Moment hierarchy for a Kitaev–Heisenberg-type model on the honeycomb lattice, K = (1, 1), J = 0.2

Spins 1/2 with Pauli matrices σ = (X, Y, Z) sit on the infinite honeycomb lattice. Its 2D cell has four sites (A1 to A4), and A2(1,0) is A2 shifted by (1,0) cells. Each cell's six bonds form two symmetry classes:
class 1, K₁ = 1: x-bonds A1–A2(1,0), A3–A4(−1,0); y-bonds A1–A2, A3–A4 (making chains)
class 2, K₂ = 1: z-bonds A1–A4(0,−1), A2–A3 (making dimers)
H = Σ K σᵞᵢσᵞⱼ + J Σ σᵢ·σⱼ counts each bond once, with J = 0.2. Here γ is the bond's own axis. Bound the ground-state energy per site, e.

Bounds and proved ranges are rounded outwards (lower ends down, upper ends up). Gaps and percentages come from the printed numbers.

Let k₁, k₂ be the means of ⟨σᵞσᵞ⟩ over each class and c₁, c₂ those of ⟨σ·σ⟩ over each class. Then e = k₁ + 0.5 k₂ + 0.2 c₁ + 0.1 c₂. A symmetry that permutes the bonds' axes permutes X, Y and Z with them, by a rotation that includes time reversal if the permutation is odd. One bond is diagonal in Bell states, with levels −1.6, −0.8, 1.2, 1.2. Term by term, e ≥ −(3/2) × 1.6 = −2.4000.

Any state bounds e from above. These repeat a unit along the given cell vectors, perhaps with commuting or disjoint gates on top, so that interval arithmetic can evaluate them on the infinite lattice.
optimized unit | repeated by | e ≤
four unentangled spins | (1,0) (0,1) | −0.8 + 10⁻⁶
four spins with 6 commuting gates exp(−iθSᶻSᶻ), one a bond, in local axes | (1,0) (0,1) | −1.1212
one 16-site cluster | (2,1) (2,−1) | −1.1083
one 16-site cluster joined by four 4-site gates | (3,−1) (1,1) | −1.1627

The matrix ⟨P†Q⟩ over any list of operators is positive semidefinite in every state. A ground state averaged over symmetries keeps its energy, so entries can be equated under translations and 8 point operations, and many vanish or coincide by spin symmetries and time reversal. Optimizing over the remaining entries, or moments, is a semidefinite program, whose dual certificate is verified in interval arithmetic. The list is centred on A1, with 1 included, and reach is the sum of an operator's sites' distances from the centre, in bonds. For example, with A1, A2(1,0), A2, A4(0,−1) as sites 0 to 3, the matrix's real part includes
P \ Q | X₀ | X₁ | X₂ | iZ₀Y₂ | iZ₀Y₃
X₀ | 1 | k₁ | ⟨X₀X₂⟩ | k₁ | ⟨Y₀Y₃⟩
X₁ | k₁ | 1 | ⟨X₁X₂⟩ | 0 | 0
X₂ | ⟨X₀X₂⟩ | ⟨X₁X₂⟩ | 1 | −⟨Z₀Z₂⟩ | 0
iZ₀Y₂ | k₁ | 0 | −⟨Z₀Z₂⟩ | 1 | ⟨Y₂Y₃⟩
iZ₀Y₃ | ⟨Y₀Y₃⟩ | 0 | 0 | ⟨Y₂Y₃⟩ | 1

rung | operators added (how many) | moments | e ≥ | relative gap to −1.1627 | uncertified k₁, k₂, c₁, c₂ | seconds
1 | X, Y, Z to reach 1 (12); H's own bond strings to reach 1 (9) | 10 | −1.3857 | 19% | −0.58, −0.58, −1.73, −1.73 | <0.1
2 | X, Y, Z to reach 3 (57); H's own bond strings to reach 5 (63) | 307 | −1.3857 | 19% | −0.58, −0.58, −1.73, −1.73 | <0.1
3 | other Pauli strings on bonds to reach 3 (54) | 419 | −1.2882 | 11% | −0.55, −0.55, −1.56, −1.54 | 0.1
4 | products of spins two steps apart to reach 2 (81) | 980 | −1.2705 | 9.3% | −0.54, −0.54, −1.53, −1.53 | 0.6
5 | three-spin products to reach 3 (243) | 1327 | −1.2502 | 7.5% | −0.53, −0.53, −1.51, −1.51 | 2
6 | X, Y, Z to reach 5 (138); H's own bond strings to reach 9 (171); other Pauli strings on bonds to reach 7 (216); products of spins two steps apart to reach 4 (243) | 6614 | −1.2293 | 5.7% | −0.52, −0.52, −1.48, −1.49 | 74
Three-spin products live on connected triples.

Starting from rung 5's −1.2502, each group of operators is either dropped or extended by one shell, and the extensions' gains were used to choose rung 6:
operators | e ≥ if dropped | next reach (how many) | moments | e ≥ if extended
X, Y, Z | −1.2520 | 4 (93) | 1846 | −1.2478
H's own bond strings | −1.2506 | 7 (108) | 1819 | −1.2474
other Pauli strings on bonds | −1.2520 | 5 (126) | 1799 | −1.2445
products of spins two steps apart | −1.2522 | 4 (243) | 2957 | −1.2445
three-spin products | −1.2705 | 5 (324) | 2963 | −1.2493
Dropping three-spin products costs most, 0.0203 or 23% of that rung's gap. Adding other Pauli strings on bonds gained 0.0975 at first, but only 0.0018 of that is lost by dropping them now.

Rung 6 raises the −2.4000 found by hand to −1.2293, with a separate certificate that isn't printed. So −1.2293 ≤ e ≤ −1.1627, which is 0.3627 to 0.4293 below the unentangled state's −0.8. Diagonalizing 16 sites with periods (2,1) (2,−1) gives an uncertified −1.2148. Minimizing and maximizing a mean under rung 5 and e ≤ −1.1627 bounds it too.
symmetry-averaged mean | rung 6, uncertified | best trial state | proved range
k₁ | −0.524 | −0.528 | −0.651 to −0.304
k₂ | −0.522 | −0.422 | −0.846 to −0.164
c₁ | −1.478 | −1.361 | not run
c₂ | −1.487 | −1.512 | −2.439 to −0.205

At other values of J, rung 5 and a state with commuting gates, its repeating unit and angles chosen afresh for each row, give these bounds, beside the rung's uncertified means:
J | e ≥ | e ≤ | relative gap | k₁ | k₂ | c₁ | c₂
−0.4 | −1.0779 | −0.9695 | 11% | −0.52 | −0.52 | 0.50 | 0.50
−0.2 | −0.9322 | −0.8367 | 11% | −0.53 | −0.53 | 0.47 | 0.47
0 | −0.8204 | −0.7204 | 14% | −0.55 | −0.55 | −0.55 | −0.55
0.4 | −1.7061 | −1.5319 | 11% | −0.53 | −0.53 | −1.53 | −1.53
0.6 | −2.1648 | −1.9449 | 11% | −0.52 | −0.52 | −1.53 | −1.53
1 | −3.0846 | −2.7732 | 11% | −0.52 | −0.52 | −1.53 | −1.54